Raising a lower bound with T1 and T2 operators, a few at a time: two C–H σ bonds of dimethoxymethane with its C5–H13 bond stretched to 1.70 Å

Dimethoxymethane (C₃H₈O₂, SMILES COCOC, with its heavy atoms numbered from the left), with its C5–H13 bond stretched from 1.09 to 1.70 Å. Bond lengths in Å: C5–H12 1.10. We keep 4 electrons in 4 localized RHF/6-31G orbitals, and freeze the other 38. Filled in the mean field: 1 = σ(C5–H12), 2 = σ(C5–H13). Empty: 3 = σ*(C5–H13), 4 = σ*(C5–H12).

Let a_p and b_p remove an up and a down electron from orbital p, and E_pq = a_p†a_q + b_p†b_q. Then H = Σ h_pq E_pq + ½ Σ (pq|rs) (E_pq E_rs − δ_qr E_ps) is defined by these rounded integrals, with h_pq = h_qp and (pq|rs) = (qp|rs) = (rs|pq). Any others are set to zero. That can drop small repulsion integrals, apart from their mean field, which we add to h. With that and the rounding, this H is only a model of the active space. Energies are in millihartree.
h11 = −2106, h22 = −1667, h33 = −1356, h44 = −1200, h12 = −99, h13 = −41, h14 = −136, h23 = −209, h24 = −42, h34 = −46
(11|11) = 697, (11|22) = 357, (11|33) = 379, (11|44) = 637, (22|22) = 519, (22|33) = 510, (22|44) = 352, (33|33) = 538, (33|44) = 376, (44|44) = 631
(12|12) = 18, (13|13) = 21, (14|14) = 158, (23|23) = 163, (24|24) = 16, (34|34) = 19
(11|12) = 3, (11|13) = −4, (11|14) = 6, (11|23) = 116, (11|24) = 30, (11|34) = 6, (22|12) = 26, (22|13) = 26, (22|14) = 70, (22|23) = −4, (22|24) = −2, (22|34) = 6, (33|12) = 20, (33|13) = 21, (33|14) = 85, (33|24) = −4, (44|12) = −2, (44|13) = −6, (44|14) = −11, (44|23) = 116, (44|24) = 24
(12|13) = 19, (12|14) = 16, (12|23) = 8, (12|24) = 10, (12|34) = 13, (13|14) = 9, (13|24) = 11, (13|34) = 16, (14|23) = 44, (14|24) = −12, (14|34) = −9, (23|24) = 6, (23|34) = −8, (24|34) = 15

E₀ is the lowest energy of this finite-basis H for N↑ = 2 up and N↓ = 2 down electrons. Write u_p = a_p†a_p and d_p = b_p†b_p for the occupations. ⟨H⟩ is linear in the moments, the expectation values of normal-ordered products, which make up the reduced density matrices (RDMs). As H is real, we can take the state to be real, so that a product and its adjoint have the same moment. We also average every state over exchanging up and down, so that ⟨d1⟩ = ⟨u1⟩ and so on. Minimizing ⟨H⟩ over all values of the moments that meet a chosen set of necessary conditions is a semidefinite program, and gives a lower bound (the variational 2-RDM method, or bootstrap).

The N-representability conditions that we impose are:
- Sum rules: ⟨(N↑ − 2)X⟩ = ⟨(N↓ − 2)X⟩ = 0, where X is 1, a_p†a_q or b_p†b_q.
- The square O†O has ⟨O†O⟩ ≥ 0 for every real combination O of the operators in a chosen basis, so that their moment matrix ⟨A†B⟩ is positive semidefinite. It has a block for each way of changing N↑ and N↓, up to exchanging them: a†a (with b†b and 1), a†b, aa, ba, a†a†, a†b†, a and a†. Complete blocks give the P (pair), Q (hole pair) and G (particle–hole) conditions.

For a cubic operator O, the three-body terms cancel in the anticommutator {O†, O} = O†O + OO†, which we take as its square. So ⟨{O†, O}⟩ ≥ 0 is one more condition on the same moments (Erdahl). Cubic operators in the basis get blocks of their own, with entries ⟨{A†, B}⟩. The blocks are a†aa (with b†ba) and b†aa, which if complete give the T2 condition, and aaa and baa, which give T1.

This H is small enough to diagonalize, so we do that first. To make a trial state, we take the main kets of the exact lowest state, and optimize and round their amplitudes. This trial state, which we don't normalize, gives an upper bound. In its kets, pq creates the singlet pair a_p†b_q† + a_q†b_p†, and pp creates a_p†b_p†.
ψ = 1000|11 22⟩ − 214|11 33⟩ − 90|22 44⟩ + 21|33 44⟩ + 13|12 34⟩ − 11|11 34⟩ − 11|12 33⟩ − 11|12 44⟩ − 11|14 23⟩ − 10|22 33⟩ − 7|11 44⟩ − 7|22 34⟩ + 3|13 44⟩ + 3|14 33⟩ + 3|24 33⟩
Its energy is U ≈ −4991.157, and its correlation energy, counted from its first ket, is 53. The orbitals hold 1.98, 1.91, 0.09 and 0.02 electrons. By the gap we mean U minus the lower bound, and by a gain or loss a rise or fall of the lower bound. We also use E₀ to judge our progress and decide when to stop.

We start with every linear and quadratic operator in the basis. The bound is then −4992.300.

At each step we look for single operators or small groups that would rule out the current minimizer, and shortlist them, mainly by cheap estimates that use ψ. We try each candidate by solving again, and keep the one that raises the bound most per operator. Those that we show or work through are picked afterwards: the winner, and a sample that favours large gains and violations. Choices are made before rounding, and ties or very near ties are broken arbitrarily. Gains, losses and computed bounds follow from the rounded gaps, so a very small gain or loss shows as zero. Moments, matrix entries, weights and other diagnostics are each rounded from unrounded values, so they can disagree in the last digits, or show as zero when small. Numbers are computed in floating point unless they are called proved. Proved bounds are rounded outwards, and the windows between them come from the printed numbers, as do percentages. By the minimizer we mean the optimal moments, taken near their analytic centre if they aren't unique.

In tables, O combines the new operators, and perhaps some already in the basis, so that its square has a negative average at the minimizer.

Steps 1 to 4, showing only what we keep:
step | gap | add | O | ⟨{O†, O}⟩ | in ψ | gain
1 | 1.143 | b1†a4a2, b2†a4a1, b2†a3a2 | b2†a3a2 − 0.9 b2†a4a1 − 0.2 b1†a4a2 | −0.0020 | 0.00049 | 0.435
2 | 0.708 | b4†a2a1 | b2†a3a2 − 0.9 b2†a4a1 − 0.1 b1†a4a2 + 0.02 b4†a2a1 | −0.00042 | 0.00015 | 0.075
3 | 0.633 | b4†a4a3 | b4†a4a3 − 0.9 b2†a4a1 | −0.00077 | 0.00019 | 0.031
4 | 0.602 | b1†a3a1 | b2†a4a1 + 0.9 b1†a3a1 + 0.2 b1†a4a2 | −0.00054 | 0.00027 | 0.046

The dual solution is a certificate: it writes ⟨H⟩ as the bound plus nonnegative terms, such as weighted squares. A term's slack is its value in ψ, so the slacks add up to the gap and show where the bound, or ψ, falls short. In a tight certificate, an operator's square can therefore have a large weight only if the operator nearly annihilates ψ. A certificate's split into squares isn't unique, so squares that we quote in different places can come from different splits. If a square averages to −v at the minimizer, forcing it up to zero should raise the bound by about kv²/2, where k is its stiffness. A new operator often gains more than that, since it allows other squares too. One extra solve gives the stiffness of every square: 1/k = gᵀ(∇²Φ)⁻¹g, where g is the gradient of that average with respect to the independent moments, and Φ = −μ Σ log det is the interior-point solver's barrier, summed over the blocks and scalar inequalities, at the central path's point with μ = gap/200.

Step 5. The gap is 0.556. We try 25 candidates, and show 8.
(a) The minimizer has ⟨u3d4⟩ = 0.0019 (0.0013 in ψ) and ⟨u4d4⟩ = 0.00866 (0.00837 in ψ). For A = b2†a4a1, B = b4†a4a3 and C = b3†a4a2,
⟨{A†, A}⟩ = ⟨u2⟩ + ⟨u1u4⟩ − ⟨u1d2⟩ − ⟨u2d4⟩ = 0.000202
⟨{A†, B}⟩ = −⟨a1†b4†b2a3⟩ = 0.000210, ⟨{B†, B}⟩ = ⟨u4⟩ + ⟨u3u4⟩ − ⟨u3d4⟩ − ⟨u4d4⟩ = 0.00028
⟨{A†, C}⟩ = −⟨a1†b3†b2a2⟩ = 0.00131, ⟨{B†, C}⟩ = −⟨a2†b4†b3a3⟩ = −0.0013, ⟨{C†, C}⟩ = ⟨u3⟩ + ⟨u2u4⟩ − ⟨u2d3⟩ − ⟨u3d4⟩ = 0.051
So O = A − 0.9B − 0.05C has ⟨{O†, O}⟩ = −0.000070, against 0.00029 in ψ.
Adding b3†a4a2 would give the enlarged matrix the lowest eigenvalue −0.000093, whose eigenvector's square has stiffness 2200000, which suggests a gain of 0.010. It gains 0.023.
(b) The minimizer has ⟨a1†a3†a4a2⟩ = −0.0083 (−0.0067 in ψ; coefficient −124 in ⟨H⟩, counting every term with this moment) and ⟨d2a3†a4⟩ = 0.00005 (0.00028 in ψ; coefficient 24 in ⟨H⟩). For A = b2†a4a2, B = b2†a3a2, C = b2†a3a1 and D = b4†a2a1,
⟨{A†, A}⟩ = ⟨u2⟩ + ⟨u2u4⟩ − ⟨u2d2⟩ − ⟨u2d4⟩ = 0.00144
⟨{A†, B}⟩ = ⟨u2a3†a4⟩ − ⟨d2a3†a4⟩ = 0.00002, ⟨{B†, B}⟩ = ⟨u2⟩ + ⟨u2u3⟩ − ⟨u2d2⟩ − ⟨u2d3⟩ = 0.00071
⟨{A†, C}⟩ = ⟨a1†a3†a4a2⟩ = −0.0083, ⟨{B†, C}⟩ = ⟨u3a1†a2⟩ − ⟨d2a1†a2⟩ = 0.0012, ⟨{C†, C}⟩ = ⟨u2⟩ + ⟨u1u3⟩ − ⟨u1d2⟩ − ⟨u2d3⟩ = 0.051
⟨{A†, D}⟩ = ⟨a1†b2†b4a4⟩ = 0.0114, ⟨{B†, D}⟩ = ⟨a1†b2†b4a3⟩ = −0.018, ⟨{C†, D}⟩ = −⟨a2†b2†b4a3⟩ = 0.010, ⟨{D†, D}⟩ = ⟨u4⟩ + ⟨u1u2⟩ − ⟨u1d4⟩ − ⟨u2d4⟩ = 0.95
So O = A − 0.7B + 0.2C − 0.03D has ⟨{O†, O}⟩ = −0.00056, against 0.00019 in ψ.
Adding b2†a3a1 and b2†a4a2 would give eigenvalue −0.00057 and stiffness 220000, so we expect 0.036. They gain 0.090, and separately they gain 0.002 and 0.001.
Gains from other candidates: b1†a4a1 and b3†a4a3 → 0.033; b2†a3a1 → 0.002; b3†a2a1 → 0.013; b4†a3a1 → 0.002; b3a2a1, b4a4a1 and b1a3a2 → 0.028; b3a4a1 and b1a4a3 → 0.020.
We keep b2†a3a1 and b2†a4a2. The new certificate has b2†a3a1 in the square of b2†a4a2 + 0.91 b1†a3a1 + 0.17 b2†a3a1 − 0.13 b2†a4a1 + …, with weight 261, and its cross terms with b2†a3a1 supply −12 of the coefficient −12 of ⟨u1a3†a4⟩ in ⟨H⟩.

Step 6. The gap is 0.466. We try 23 candidates, and show 11.
Slack in each block or other part of the certificate, leaving out any that rounds to zero: a†a 0.249, a†b 0.070, aa 0.019, ba 0.035, a†a† 0.019, a†b† 0.031, b†aa 0.043.
Terms with most slack, taking at most one from each block: the square of a2†a3 + b2†b3 − 0.94 u2 + 1.86 + … with weight 144 has 0.14; the square of a1†b4 − 0.23 a2†b3 + 0.14 a1†b1 + 0.13 a4†b4 + … with weight 511 has 0.045.
(a) The minimizer has ⟨u3⟩ = 0.0458 (0.0451 in ψ) and ⟨a1†b3†b1a3⟩ = −0.0008 (−0.0003 in ψ; coefficient 42 in ⟨H⟩). For A = b1a4a3 and B = b3a4a1,
⟨{A†, A}⟩ = 1 − ⟨u1⟩ − ⟨u3⟩ − ⟨u4⟩ + ⟨u1d3⟩ + ⟨u1d4⟩ + ⟨u3u4⟩ = 0.0002
⟨{A†, B}⟩ = ⟨a1†b3†b1a3⟩ = −0.00079, ⟨{B†, B}⟩ = 1 − ⟨u1⟩ − ⟨u3⟩ − ⟨u4⟩ + ⟨u1u4⟩ + ⟨u1d3⟩ + ⟨u3d4⟩ = 0.0006
So O = A + 0.8B has ⟨{O†, O}⟩ = −0.00068, against 0.00014 in ψ.
Adding b3a4a1 and b1a4a3 would give eigenvalue −0.00044 and stiffness 160000, so we expect 0.015. They gain 0.010, though neither helps alone.
(b) For A = b2†a4a1, B = b2†a3a2, C = b2†a3a1 and D = b3†a2a1,
⟨{A†, A}⟩ = ⟨u2⟩ + ⟨u1u4⟩ − ⟨u1d2⟩ − ⟨u2d4⟩ = 0.00025
⟨{A†, B}⟩ = ⟨a1†a4†a3a2⟩ = −0.00020, ⟨{B†, B}⟩ = ⟨u2⟩ + ⟨u2u3⟩ − ⟨u2d2⟩ − ⟨u2d3⟩ = 0.00075
⟨{A†, C}⟩ = ⟨u1a3†a4⟩ − ⟨d2a3†a4⟩ = 0.00144, ⟨{B†, C}⟩ = ⟨u3a1†a2⟩ − ⟨d2a1†a2⟩ = 0.00107, ⟨{C†, C}⟩ = ⟨u2⟩ + ⟨u1u3⟩ − ⟨u1d2⟩ − ⟨u2d3⟩ = 0.0513
⟨{A†, D}⟩ = −⟨a2†b2†b4a3⟩ = 0.0099, ⟨{B†, D}⟩ = ⟨a1†b2†b3a3⟩ = 0.0093, ⟨{C†, D}⟩ = −⟨a2†b2†b3a3⟩ = 0.2051, ⟨{D†, D}⟩ = ⟨u3⟩ + ⟨u1u2⟩ − ⟨u1d3⟩ − ⟨u2d3⟩ = 0.946
So O = A + 0.6B + 0.18C − 0.05D has ⟨{O†, O}⟩ = −0.00018, against 0.000040 in ψ.
Adding b3†a2a1 would give eigenvalue −0.00030 and stiffness 390000, so we expect 0.018. It gains 0.054.
(c) The minimizer has ⟨a1†b3†b1a3⟩ = −0.0008 (−0.0003 in ψ; coefficient 42 in ⟨H⟩). For A = b1†a2a1 and B = b3†a3a2,
⟨{A†, A}⟩ = ⟨u1⟩ + ⟨u1u2⟩ − ⟨u1d1⟩ − ⟨u1d2⟩ = 0.0002
⟨{A†, B}⟩ = ⟨a1†b3†b1a3⟩ = −0.00079, ⟨{B†, B}⟩ = ⟨u3⟩ + ⟨u2u3⟩ − ⟨u2d3⟩ − ⟨u3d3⟩ = 0.0006
So O = A + 0.8B has ⟨{O†, O}⟩ = −0.00068, against 0.00014 in ψ.
Adding b1†a2a1 and b3†a3a2 would give eigenvalue −0.00072 and stiffness 140000, so we expect 0.036. They gain 0.049, and separately they gain 0.018 and 0.008.
Gains from other candidates: u3a1, d3a1 and b3†b1a3 → 0.003; b1†a4a1 → 0.020; b2†a4a3 → 0.018; b3†a3a1 → 0.003; b3†a3a2 → 0.008; b3†a4a3 → 0.050; b4†a3a1 → 0.030; b4†a4a2 → 0.007.
We keep b3†a2a1, which takes two electrons from σ(C5–H12) and σ(C5–H13) and puts one into σ*(C5–H13). To see why b2†a3a1 and b3†a2a1 go together, note that b2†a3a1|11 33⟩ = −b3†a2a1|11 22⟩. These kets have amplitudes −214 and 1000 in ψ, so they cancel in b2†a3a1 − 0.21 b3†a2a1. Its square averages to 0.0071 in ψ, against 0.051 for b2†a3a1 alone. The new certificate has b3†a2a1 in the square of b2†a4a1 + 0.99 b2†a3a2 + 0.96 b2†a4a2 + 0.49 b2†a3a1 − 0.1 b3†a2a1 + …, with weight 133.

Step 7. The gap is 0.412. We try 22 candidates, and show 11.
(a) The minimizer has ⟨d2a1†a3⟩ = −0.005 (0.000 in ψ; coefficient 104 in ⟨H⟩). For A = b2†a2a1, B = b2†a3a2 and C = b4†a4a3,
⟨{A†, A}⟩ = ⟨u2⟩ + ⟨u1u2⟩ − ⟨u1d2⟩ − ⟨u2d2⟩ = 0.00024
⟨{A†, B}⟩ = −⟨u2a1†a3⟩ + ⟨d2a1†a3⟩ = −0.00054, ⟨{B†, B}⟩ = ⟨u2⟩ + ⟨u2u3⟩ − ⟨u2d2⟩ − ⟨u2d3⟩ = 0.00065
⟨{A†, C}⟩ = 0, ⟨{B†, C}⟩ = ⟨a2†b4†b2a4⟩ = −0.00035, ⟨{C†, C}⟩ = ⟨u4⟩ + ⟨u3u4⟩ − ⟨u3d4⟩ − ⟨u4d4⟩ = 0.0003
So O = A + 0.9B + 0.6C has ⟨{O†, O}⟩ = −0.00048, against 0.00037 in ψ.
Adding b2†a2a1 would give eigenvalue −0.00036 and stiffness 180000, so we expect 0.012. It gains 0.026.
(b) The minimizer has ⟨u3d3⟩ = 0.0446 (0.0441 in ψ) and ⟨u3d4⟩ = 0.00161 (0.00131 in ψ). For A = b3†a4a3, B = b4†a4a3, C = b2†a4a1 and D = b2†a3a1,
⟨{A†, A}⟩ = ⟨u3⟩ + ⟨u3u4⟩ − ⟨u3d3⟩ − ⟨u3d4⟩ = 0.00016
⟨{A†, B}⟩ = ⟨a3†a4⟩ − ⟨d3a3†a4⟩ − ⟨d4a3†a4⟩ = 0.00012, ⟨{B†, B}⟩ = ⟨u4⟩ + ⟨u3u4⟩ − ⟨u3d4⟩ − ⟨u4d4⟩ = 0.00026
⟨{A†, C}⟩ = −⟨a1†b3†b2a3⟩ = 0.00003, ⟨{B†, C}⟩ = −⟨a1†b4†b2a3⟩ = 0.00022, ⟨{C†, C}⟩ = ⟨u2⟩ + ⟨u1u4⟩ − ⟨u1d2⟩ − ⟨u2d4⟩ = 0.00034
⟨{A†, D}⟩ = ⟨a1†b3†b2a4⟩ = 0.00334, ⟨{B†, D}⟩ = ⟨a1†b4†b2a4⟩ = 0.0001, ⟨{C†, D}⟩ = ⟨u1a3†a4⟩ − ⟨d2a3†a4⟩ = 0.0015, ⟨{D†, D}⟩ = ⟨u2⟩ + ⟨u1u3⟩ − ⟨u1d2⟩ − ⟨u2d3⟩ = 0.051
So O = A − 0.5B + 0.4C − 0.1D has ⟨{O†, O}⟩ = −0.00017, against 0.000060 in ψ.
Adding b3†a4a3 would give eigenvalue −0.00024 and stiffness 830000, so we expect 0.024. It gains 0.039.
Gains from other candidates: b1†a2a1, b2†a2a1 and b3†a3a2 → 0.112; b1†a2a1 and b3†a3a2 → 0.059; b1†a3a2 → 0.036; b2†a4a3 → 0.019; b3†a4a1 → 0.037; b3†a4a2 → 0.033; b4†a4a1 → 0.031; b2a4a1, b3a4a1 and b1a4a3 → 0.011; b3a4a1 and b1a4a3 → 0.008.
We keep b3†a4a3, which takes two electrons from σ*(C5–H13) and σ*(C5–H12) and puts one into σ*(C5–H13).

Step 8. The gap is 0.373. We try 23 candidates, and show 8.
(a) The minimizer has ⟨a2†a3⟩ = 0.004 (0.000 in ψ; coefficient −836 in ⟨H⟩) and ⟨u3⟩ = 0.0456 (0.0451 in ψ). For A = b1a4a3, B = b3a4a1 and C = b2a4a1,
⟨{A†, A}⟩ = 1 − ⟨u1⟩ − ⟨u3⟩ − ⟨u4⟩ + ⟨u1d3⟩ + ⟨u1d4⟩ + ⟨u3u4⟩ = 0.0003
⟨{A†, B}⟩ = ⟨a1†b3†b1a3⟩ = −0.00076, ⟨{B†, B}⟩ = 1 − ⟨u1⟩ − ⟨u3⟩ − ⟨u4⟩ + ⟨u1u4⟩ + ⟨u1d3⟩ + ⟨u3d4⟩ = 0.0005
⟨{A†, C}⟩ = ⟨a1†b2†b1a3⟩ = −0.0002, ⟨{B†, C}⟩ = −⟨a2†a3⟩ + ⟨d1a2†a3⟩ + ⟨d4a2†a3⟩ = −0.0002, ⟨{C†, C}⟩ = 1 − ⟨u1⟩ − ⟨u2⟩ − ⟨u4⟩ + ⟨u1u4⟩ + ⟨u1d2⟩ + ⟨u2d4⟩ = 0.0006
So O = A + 0.9B + 0.4C has ⟨{O†, O}⟩ = −0.00087, against 0.00017 in ψ.
Adding b2a4a1, b3a4a1 and b1a4a3 would give eigenvalue −0.00047 and stiffness 240000, so we expect 0.027. They gain 0.016, though none of them helps alone.
(b) The minimizer has ⟨u3d4⟩ = 0.00152 (0.00131 in ψ) and ⟨a1†b4†b3a3⟩ = −0.00022 (0.00005 in ψ; coefficient 64 in ⟨H⟩). For A = b4†a4a3, B = b3†a4a1, C = b3†a4a3 and D = b1†a4a2,
⟨{A†, A}⟩ = ⟨u4⟩ + ⟨u3u4⟩ − ⟨u3d4⟩ − ⟨u4d4⟩ = 0.00023
⟨{A†, B}⟩ = −⟨a1†b4†b3a3⟩ = 0.00022, ⟨{B†, B}⟩ = ⟨u3⟩ + ⟨u1u4⟩ − ⟨u1d3⟩ − ⟨u3d4⟩ = 0.00048
⟨{A†, C}⟩ = ⟨a3†a4⟩ − ⟨d3a3†a4⟩ − ⟨d4a3†a4⟩ = 0.00002, ⟨{B†, C}⟩ = ⟨u4a1†a3⟩ − ⟨d3a1†a3⟩ = −0.00036, ⟨{C†, C}⟩ = ⟨u3⟩ + ⟨u3u4⟩ − ⟨u3d3⟩ − ⟨u3d4⟩ = 0.00023
⟨{A†, D}⟩ = −⟨a1†b3†b2a4⟩ = −0.0030, ⟨{B†, D}⟩ = −⟨a1†b1†b3a2⟩ = 0, ⟨{C†, D}⟩ = −⟨a1†b3†b2a3⟩ = 0.0000, ⟨{D†, D}⟩ = ⟨u1⟩ − ⟨u1d2⟩ − ⟨u1d4⟩ + ⟨u2u4⟩ = 0.051
So O = A − 0.8B − 0.8C + 0.06D has ⟨{O†, O}⟩ = −0.00034, against 0.00045 in ψ.
Adding b3†a4a1 would give eigenvalue −0.00031 and stiffness 280000, so we expect 0.013. It gains 0.051.
Gains from other candidates: b1†a2a1 → 0.004; b1†a4a1 → 0.023; b3†a3a1 → 0.023; b3†a4a2 → 0.032; b4†a3a2 → 0.011; b4†a4a2 → 0.010.
We keep b3†a4a1, which takes two electrons from σ(C5–H12) and σ*(C5–H12) and puts one into σ*(C5–H13). Since b3†a4a1 takes an electron from the nearly empty σ*(C5–H12), and its adjoint puts an electron into the nearly full σ(C5–H12), both nearly annihilate ψ, and its square averages to only 0.0004 there. The new certificate has b3†a4a1 in the square of b2†a4a1 − 0.26 b3†a4a1 − 0.12 b3†a4a3 + 0.06 b2†a3a1 + …, with weight 703, and its cross terms with b3†a4a1 supply 372 of the coefficient 464 of ⟨d1a2†a3⟩ in ⟨H⟩.

Step 9. The gap is 0.322. We try 23 candidates, and show 6.
Slack by part: a†a 0.188, a†b 0.029, aa 0.004, ba 0.020, a†a† 0.004, a†b† 0.032, b†aa 0.045.
Terms with most slack: the square of a1†a4 + b1†b4 + 0.57 u3 − 1.09 + … with weight 199 has 0.09; the square of a2†b3 − 0.64 a1†b4 − 0.4 a1†b1 + 0.32 a3†b3 + … with weight 56 has 0.023.
add | lowest eigenvector of the enlarged matrix | eigenvalue −v | eigenvector's square in ψ | k | kv²/2 | gain
b1†a4a1 | 0.7 b1†a4a1 − 0.6 b3†a4a3 + 0.2 b2†a4a1 − 0.2 b3†a4a1 + … | −0.00038 | 0.000024 | 200000 | 0.014 | 0.019
b2†a2a1 | 0.6 b2†a2a1 + 0.6 b4†a4a3 − 0.4 b2†a3a2 − 0.3 b3†a4a3 + … | −0.00012 | 0.00012 | 520000 | 0.004 | 0.030
b2†a4a3 | 0.5 b2†a4a1 − 0.4 b2†a3a2 − 0.4 b2†a4a2 − 0.017 b2†a4a3 + … | −0.00026 | 0.00020 | 1600000 | 0.054 | 0.083
b3†a4a2 | 0.5 b4†a4a3 + 0.5 b2†a3a2 − 0.5 b2†a4a1 + 0.07 b3†a4a2 + … | −0.00026 | 0.00019 | 990000 | 0.033 | 0.068
b2a3a1, b3a4a1, b1a4a3 | 0.8 b1a4a3 + 0.6 b3a4a1 − 0.2 b2a3a1 | −0.00037 | 0.000095 | 190000 | 0.013 | 0.008
b4a3a1, b3a4a1, b1a4a3 | 0.7 b3a4a1 + 0.6 b1a4a3 − 0.2 b4a3a1 | −0.00031 | 0.000079 | 170000 | 0.008 | 0.006
We keep b2†a4a3, which takes two electrons from σ*(C5–H13) and σ*(C5–H12) and puts one into σ(C5–H13).

Step 10. The gap is 0.239. We try 23 candidates, and show 8.
Terms with most slack: the square of a1†a4 + b1†b4 + 0.29 u3 − 0.54 + … with weight 349 has 0.07; the square of b2†a4a1 − 0.4 b3†a4a1 − 0.4 b2†a3a2 − 0.18 b4†a4a3 + … with weight 646 has 0.024.
add | eigenvector | −v | in ψ | k | kv²/2 | gain
b1†a4a1 | 0.7 b3†a4a3 − 0.7 b1†a4a1 − 0.2 b2†a4a1 − 0.06 b1†a3a1 + … | −0.00044 | 0.000021 | 230000 | 0.022 | 0.021
b1†a3a2 | 0.8 b1†a3a2 − 0.5 b2†a3a2 + 0.3 b1†a3a1 − 0.2 b2†a4a2 + … | −0.00016 | 0.000018 | 1200000 | 0.015 | 0.039
b2†a2a1 | 0.7 b2†a2a1 + 0.6 b2†a4a1 − 0.3 b3†a4a1 − 0.3 b2†a4a2 + … | −0.00029 | 0.000072 | 180000 | 0.008 | 0.019
b3†a3a2 | 0.5 b1†a3a1 − 0.5 b3†a3a2 − 0.4 b2†a3a2 − 0.3 b3†a4a1 + … | −0.00018 | 0.000047 | 820000 | 0.013 | 0.042
b3†a4a2 | 0.5 b3†a4a3 + 0.5 b4†a4a3 − 0.5 b3†a4a1 + 0.1 b3†a4a2 + … | −0.000092 | 0.000073 | 920000 | 0.004 | 0.016
b3a2a1, b1a3a2 | 0.8 b3a2a1 − 0.6 b1a3a2 | −0.00033 | 0.00010 | 230000 | 0.013 | 0.009
b3a2a1, b1a3a2, b4a3a2 | 0.8 b3a2a1 − 0.6 b1a3a2 − 0.3 b4a3a2 | −0.00039 | 0.00010 | 260000 | 0.020 | 0.013
b4a3a1, b3a4a1, b1a4a3 | 0.7 b3a4a1 + 0.7 b1a4a3 − 0.2 b4a3a1 | −0.00038 | 0.000079 | 210000 | 0.015 | 0.010
We keep b3†a3a2, which takes two electrons from σ(C5–H13) and σ*(C5–H13) and puts one into σ*(C5–H13).

Step 11. The gap is 0.197. We try 22 candidates, and show 9.
(a) The minimizer has ⟨a1†b3†b1a3⟩ = −0.0007 (−0.0003 in ψ; coefficient 42 in ⟨H⟩) and ⟨u3d3⟩ = 0.04441 (0.04410 in ψ). For A = b3†a4a3 and B = b1†a4a1,
⟨{A†, A}⟩ = ⟨u3⟩ + ⟨u3u4⟩ − ⟨u3d3⟩ − ⟨u3d4⟩ = 0.00022
⟨{A†, B}⟩ = −⟨a1†b3†b1a3⟩ = 0.00067, ⟨{B†, B}⟩ = ⟨u1⟩ + ⟨u1u4⟩ − ⟨u1d1⟩ − ⟨u1d4⟩ = 0.0006
So O = A − 0.7B has ⟨{O†, O}⟩ = −0.00042, against 0.00014 in ψ.
Adding b1†a4a1 would give eigenvalue −0.00039 and stiffness 200000, so we expect 0.015. It gains 0.022.
(b) The minimizer has ⟨u1a2†a4⟩ = −0.0017 (0.0000 in ψ; coefficient 56 in ⟨H⟩). For A = b2†a2a1, B = b2†a4a1, C = b1†a4a2 and D = b2†a4a3,
⟨{A†, A}⟩ = ⟨u2⟩ + ⟨u1u2⟩ − ⟨u1d2⟩ − ⟨u2d2⟩ = 0.00017
⟨{A†, B}⟩ = ⟨u1a2†a4⟩ − ⟨d2a2†a4⟩ = −0.00020, ⟨{B†, B}⟩ = ⟨u2⟩ + ⟨u1u4⟩ − ⟨u1d2⟩ − ⟨u2d4⟩ = 0.00033
⟨{A†, C}⟩ = ⟨a1†b1†b4a2⟩ = −0.00112, ⟨{B†, C}⟩ = −⟨a1†b1†b2a2⟩ = −0.0031, ⟨{C†, C}⟩ = ⟨u1⟩ − ⟨u1d2⟩ − ⟨u1d4⟩ + ⟨u2u4⟩ = 0.052
⟨{A†, D}⟩ = ⟨a1†a2†a4a3⟩ = 0.0101, ⟨{B†, D}⟩ = ⟨u4a1†a3⟩ − ⟨d2a1†a3⟩ = 0.000, ⟨{C†, D}⟩ = −⟨a1†b3†b2a2⟩ = 0.000, ⟨{D†, D}⟩ = ⟨u2⟩ − ⟨u2d3⟩ − ⟨u2d4⟩ + ⟨u3u4⟩ = 0.95
So O = A + 0.8B + 0.1C − 0.01D has ⟨{O†, O}⟩ = −0.00025, against 0.00036 in ψ.
Adding b2†a2a1 would give eigenvalue −0.00032 and stiffness 350000, so we expect 0.018. It gains 0.034.
(c) The minimizer has ⟨a1†b3†b1a3⟩ = −0.0007 (−0.0003 in ψ; coefficient 42 in ⟨H⟩) and ⟨u3⟩ = 0.0454 (0.0451 in ψ). For A = b3a2a1 and B = b1a3a2,
⟨{A†, A}⟩ = 1 − ⟨u1⟩ − ⟨u2⟩ − ⟨u3⟩ + ⟨u1u2⟩ + ⟨u1d3⟩ + ⟨u2d3⟩ = 0.00022
⟨{A†, B}⟩ = −⟨a1†b3†b1a3⟩ = 0.00067, ⟨{B†, B}⟩ = 1 − ⟨u1⟩ − ⟨u2⟩ − ⟨u3⟩ + ⟨u1d2⟩ + ⟨u1d3⟩ + ⟨u2u3⟩ = 0.0006
So O = A − 0.7B has ⟨{O†, O}⟩ = −0.00042, against 0.00014 in ψ.
Adding b3a2a1 and b1a3a2 would give eigenvalue −0.00028 and stiffness 200000, so we expect 0.008. They gain 0.005, though neither helps alone.
Gains from other candidates: b1†a2a1 → 0.018; b1†a3a2 → 0.029; b1†a4a3 → 0.003; b4†a3a1 → 0.025; b4†a4a1 → 0.015; b4a3a2 and b3a4a2 → 0.002.
We keep b2†a2a1, which takes two electrons from σ(C5–H12) and σ(C5–H13) and puts one into σ(C5–H13). Note that (b2†a2a1)†|14 23⟩ = −(b2†a4a3)†|11 22⟩. These kets have amplitudes −11 and 1000 in ψ, so they cancel in the adjoint of b2†a2a1 − 0.011 b2†a4a3. Its square averages to 0.00012 in ψ, against 0.00024 for b2†a2a1 alone. The new certificate has b2†a2a1 in the square of b2†a2a1 − 0.6 b3†a4a1 + 0.52 b4†a4a3 + 0.09 b1†a4a2 + …, with weight 154, and its cross terms with b2†a2a1 supply 27 of the coefficient 64 of ⟨a1†b1†b4a2⟩ in ⟨H⟩.

Step 12. The gap is 0.163. We try 23 candidates, and show 10.
(a) The minimizer has ⟨a1†b3†b1a3⟩ = −0.0007 (−0.0003 in ψ; coefficient 42 in ⟨H⟩). For A = b1†a2a1 and B = b3†a3a2,
⟨{A†, A}⟩ = ⟨u1⟩ + ⟨u1u2⟩ − ⟨u1d1⟩ − ⟨u1d2⟩ = 0.00029
⟨{A†, B}⟩ = ⟨a1†b3†b1a3⟩ = −0.00072, ⟨{B†, B}⟩ = ⟨u3⟩ + ⟨u2u3⟩ − ⟨u2d3⟩ − ⟨u3d3⟩ = 0.0005
So O = A + 0.9B has ⟨{O†, O}⟩ = −0.00060, against 0.00017 in ψ.
Adding b1†a2a1 would give eigenvalue −0.00046 and stiffness 130000, so we expect 0.014. It gains 0.038.
(b) The minimizer has ⟨a1†b3†b1a3⟩ = −0.0007 (−0.0003 in ψ; coefficient 42 in ⟨H⟩) and ⟨u3d3⟩ = 0.04437 (0.04410 in ψ). For A = b3†a4a3 and B = b1†a4a1,
⟨{A†, A}⟩ = ⟨u3⟩ + ⟨u3u4⟩ − ⟨u3d3⟩ − ⟨u3d4⟩ = 0.00028
⟨{A†, B}⟩ = −⟨a1†b3†b1a3⟩ = 0.00072, ⟨{B†, B}⟩ = ⟨u1⟩ + ⟨u1u4⟩ − ⟨u1d1⟩ − ⟨u1d4⟩ = 0.0006
So O = A − 0.8B has ⟨{O†, O}⟩ = −0.00049, against 0.00017 in ψ.
Adding b1†a4a1 would give eigenvalue −0.00042 and stiffness 230000, so we expect 0.020. It gains 0.025.
Gains from other candidates: a1†a3a2, b1†b3a2 and b2†b1a3 → 0.001; a1†a3a2, b1†b3a2 and b3†b2a2 → 0.001; b1†a3a2 → 0.024; b1†a4a3 → 0.002; b4†a4a1 → 0.005; b4†a3a2 → 0.005; b3a4a1 and b1a4a3 → 0.007; b4a3a2 and b3a4a2 → 0.001.
We keep b1†a2a1, which takes two electrons from σ(C5–H12) and σ(C5–H13) and puts one into σ(C5–H12). The new certificate has b1†a2a1 in the square of b4†a4a3 + 0.71 b1†a2a1 + 0.7 b2†a2a1 + 0.03 b2†a4a2 + …, with weight 241, and its cross terms with b1†a2a1 supply 11 of the coefficient 64 of ⟨a1†b2†b1a4⟩ in ⟨H⟩.

Step 13. The gap is 0.125. We try 17 candidates.
Slack by part: a†a 0.061, a†b 0.004, ba 0.017, a†b† 0.020, b†aa 0.023.
As a check, we then solve for each operator not yet in block b†aa, with these gains: b1†a4a1 → 0.003; b1†a3a2 → 0.010; b1†a4a3 → 0.004; b3†a3a1 → 0.006; b3†a4a2 → 0.006; b4†a3a1 → 0.009; b4†a4a1 → 0.008; b4†a3a2 → 0.003; b4†a4a2 → 0.003.
The best of these is also the best of our candidates. We keep b1†a3a2, which takes two electrons from σ(C5–H13) and σ*(C5–H13) and puts one into σ(C5–H12). Since b1†a3a2 puts an electron into the nearly full σ(C5–H12), and its adjoint puts an electron into the nearly full σ(C5–H13), both nearly annihilate ψ, and its square averages to only 0.0003 there. The new certificate has b1†a3a2 in the square of b1†a3a2 − 0.26 b3†a4a3 − 0.22 b2†a4a2 − 0.21 b3†a3a2 + …, with weight 325, and its cross terms with b1†a3a2 supply −138 of the coefficient −164 of ⟨a1†a3⟩ in ⟨H⟩.

Step 14. The gap is 0.115. We try 17 candidates, and show 9.
Terms with most slack: the square of a1†a4 + b1†b4 + 0.24 a2†a3 − 0.38 + … with weight 317 has 0.052; the square of a2†b2† + 0.21 a3†b3† + 0.17 a1†b2† + 0.17 a2†b1† + … with weight 511 has 0.014.
add | eigenvector | −v | in ψ | k | kv²/2 | gain
b1†a4a1 | 0.7 b1†a4a1 + 0.5 b1†a2a1 + 0.4 b3†a3a2 − 0.2 b2†a2a1 + … | −0.000055 | 0.0000085 | 440000 | 0.001 | 0.004
b1†a4a3 | 0.6 b1†a3a1 + 0.5 b4†a4a3 + 0.4 b3†a4a1 − 0.007 b1†a4a3 + … | −0.000023 | 0.000015 | 13000000 | 0.003 | 0.005
b1†a4a3, b4†a3a2 | 0.6 b4†a3a2 − 0.3 b1†a3a2 − 0.3 b2†a4a2 + 0.3 b3†a4a1 + … | −0.00013 | 0.000005 | 980000 | 0.008 | 0.026
b3†a3a1 | 0.5 b3†a4a3 + 0.5 b1†a3a1 + 0.4 b3†a4a1 + 0.4 b3†a3a1 + … | −0.000050 | 0.0000069 | 4200000 | 0.005 | 0.009
b4†a3a1 | 0.5 b4†a4a3 + 0.5 b1†a3a1 + 0.4 b2†a4a2 − 0.06 b4†a3a1 + … | −0.000047 | 0.000016 | 7200000 | 0.008 | 0.015
b4†a3a1, b4†a3a2 | 0.5 b4†a4a3 + 0.5 b4†a3a2 + 0.4 b3†a3a2 + 0.4 b3†a4a3 + … | −0.000092 | 0.000022 | 780000 | 0.003 | 0.024
b4†a4a1 | 0.5 b3†a4a3 + 0.5 b1†a3a1 − 0.4 b4†a4a1 + 0.3 b4†a4a3 + … | −0.000056 | 0.000014 | 1700000 | 0.003 | 0.008
b4†a4a1, b4†a3a2 | 0.4 b3†a4a3 − 0.4 b4†a4a1 + 0.4 b4†a3a2 + 0.3 b2†a2a1 + … | −0.00010 | 0.000014 | 1200000 | 0.006 | 0.018
b4†a3a2 | 0.6 b1†a3a2 − 0.4 b4†a3a2 + 0.4 b2†a4a2 − 0.4 b3†a4a3 + … | −0.000055 | 0.000042 | 1500000 | 0.002 | 0.010
We keep b4†a3a1, which takes two electrons from σ(C5–H12) and σ*(C5–H13) and puts one into σ*(C5–H12).

Step 15. The gap is 0.100. We try 13 candidates, and show 6.
add | eigenvector | −v | in ψ | k | kv²/2 | gain
b1†a4a1 | 0.7 b1†a4a1 + 0.6 b1†a2a1 + 0.1 b3†a3a2 − 0.1 b2†a3a1 + … | −0.000093 | 0.0000043 | 310000 | 0.001 | 0.006
b1†a4a3 | 0.6 b3†a3a2 − 0.4 b1†a2a1 − 0.4 b3†a4a3 + 0.009 b1†a4a3 + … | −0.000014 | 0.0000075 | 9500000 | 0.001 | 0.003
b3†a3a1 | 0.6 b3†a4a3 + 0.4 b3†a4a1 + 0.3 b3†a3a1 + 0.3 b2†a2a1 + … | −0.000034 | 0.0000058 | 4000000 | 0.002 | 0.004
b4†a4a1 | 0.5 b4†a4a1 − 0.5 b3†a4a3 − 0.4 b1†a3a1 − 0.3 b3†a4a1 + … | −0.000051 | 0.000010 | 1200000 | 0.002 | 0.004
b4†a3a2 | 0.6 b4†a4a3 + 0.5 b4†a3a2 + 0.4 b3†a3a2 − 0.3 b1†a3a2 + … | −0.000079 | 0.000014 | 650000 | 0.002 | 0.009
b4†a4a2 | 0.7 b2†a4a2 − 0.5 b4†a4a2 + 0.3 b1†a2a1 − 0.3 b2†a2a1 + … | −0.000059 | 0.000013 | 560000 | 0.001 | 0.002
We keep b4†a3a2, which takes two electrons from σ(C5–H13) and σ*(C5–H13) and puts one into σ*(C5–H12).

Step 16. The gap is 0.091. We try 12 candidates, and show 6.
add | eigenvector | −v | in ψ | k | kv²/2 | gain
b1†a4a1 | 0.9 b1†a4a1 − 0.4 b4†a4a3 − 0.3 b1†a3a1 + 0.1 b1†a2a1 + … | −0.000021 | 0.0000047 | 12000000 | 0.003 | 0.007
b1†a4a3 | 0.5 b4†a3a2 + 0.4 b1†a2a1 − 0.3 b1†a3a2 − 0.015 b1†a4a3 + … | −0.000049 | 0.0000091 | 6600000 | 0.008 | 0.012
b3†a3a1, b3†a4a2 | 0.6 b4†a4a3 − 0.5 b3†a3a1 − 0.3 b4†a3a2 − 0.3 b3†a4a3 + … | −0.000077 | 0.000011 | 770000 | 0.002 | 0.007
b3†a3a1, b3†a4a2, b4†a4a2 | 0.6 b4†a4a3 − 0.5 b3†a3a1 + 0.3 b3†a3a2 − 0.3 b4†a4a2 + … | −0.000085 | 0.0000089 | 650000 | 0.002 | 0.009
b3†a4a2 | 0.5 b3†a3a2 + 0.4 b3†a4a1 + 0.4 b2†a2a1 − 0.2 b3†a4a2 + … | −0.000032 | 0.0000074 | 4200000 | 0.002 | 0.002
b4†a4a1 | 0.5 b4†a4a1 − 0.4 b2†a2a1 + 0.3 b2†a4a2 − 0.3 b3†a4a3 + … | −0.000047 | 0.000014 | 1600000 | 0.002 | 0.007
We keep b1†a4a3, which takes two electrons from σ*(C5–H13) and σ*(C5–H12) and puts one into σ(C5–H12). Note that (b1†a2a1)†|14 23⟩ = −(b1†a4a3)†|11 22⟩. These kets have amplitudes −11 and 1000 in ψ, so they cancel in the adjoint of b1†a2a1 − 0.011 b1†a4a3. Its square averages to 0.00013 in ψ, against 0.00025 for b1†a2a1 alone.

With 19 operators added, the bound is −4991.236 and the gap is 0.079. We stop here, because little is left to gain in this way.

To judge what completing one block would gain, we can add up kv²/2 over the negative eigenvectors that it would have at the last minimizer:
block | lowest eigenvalue | Σ kv²/2 | gain
a†aa | −0.00033 | 0.066 | 0.059
b†aa | −0.00017 | 0.006 | 0.012
aaa | 0 | 0 | 0.000
baa | −0.00017 | 0.006 | 0.012
Completing every cubic block would leave a gap of 0.020.

To see which of the first 15 choices still matter, we take each out of the final basis in turn:
operators | gain when added | loss if removed now
b1†a4a2, b2†a4a1, b2†a3a2 | 0.435 | 0.175
b4†a2a1 | 0.075 | 0.034
b4†a4a3 | 0.031 | 0.022
b1†a3a1 | 0.046 | 0.027
b2†a3a1, b2†a4a2 | 0.090 | 0.151
b3†a2a1 | 0.054 | 0.023
b3†a4a3 | 0.039 | 0.046
b3†a4a1 | 0.051 | 0.002
b2†a4a3 | 0.083 | 0.020
b3†a3a2 | 0.042 | 0.034
b2†a2a1 | 0.034 | 0.008
b1†a2a1 | 0.038 | 0.022
b1†a3a2 | 0.010 | 0.026
b4†a3a1 | 0.015 | 0.010
b4†a3a2 | 0.009 | 0.018

Call an orbital full if it holds over 1.5 electrons in ψ, empty if under 0.5, and otherwise half-full. This is what the bound loses when a whole class of operators is taken out of the basis, leaving aside the constant and any linear operators:
takes electrons from | puts them into | operators | loss
full, full | full | 2 | 0.025
empty, full | full | 7 | 0.449
empty, empty | full | 2 | 0.043
full, full | empty | 2 | 0.253
empty, full | empty | 4 | 0.203
empty, empty | empty | 2 | 0.074

The sum-of-squares certificate for the conditions that we chose, rounded to rational numbers and verified in exact arithmetic, proves E₀ ≥ −4991.237. These are some of its main squares:
weight | operator | slack
670 | a1†b1† + 0.11 a2†b2† + 0.09 a4†b4† + 0.06 a1†b2† + … | 0.006
584 | a2†b2† + 0.21 a3†b3† + 0.13 a1†b2† + 0.13 a2†b1† + … | 0.016
641 | b1†a3a1 + 0.54 b2†a4a2 − 0.33 b3†a4a3 + 0.16 b4†a4a3 + … | 0.008
561 | b1†a3a2 − 0.34 b4†a3a2 − 0.21 b3†a3a2 − 0.18 b2†a4a1 + … | 0.002
559 | b2†a3a2 + 0.43 b3†a3a2 + 0.32 b3†a4a3 + 0.22 b3†a4a1 + … | 0.002
127 | b4†a4a3 + 0.61 b2†a4a2 − 0.28 b3†a4a3 + 0.21 b2†a3a1 + … | 0.002
Note that a2†b2†|11 33⟩ = a3†b3†|11 22⟩. These kets have amplitudes −214 and 1000 in ψ, so they cancel in a2†b2† + 0.21 a3†b3†. Its square averages to 0.00034 in ψ, against 0.044 for a2†b2† alone.

With the trial state, we have proved −4991.237 ≤ E₀ ≤ −4991.156, a window of 0.081, or 0.15% of ψ's correlation energy. Our earlier diagonalization gave E₀ ≈ −4991.177, so the lower bound is off by 0.060 and the upper by 0.021.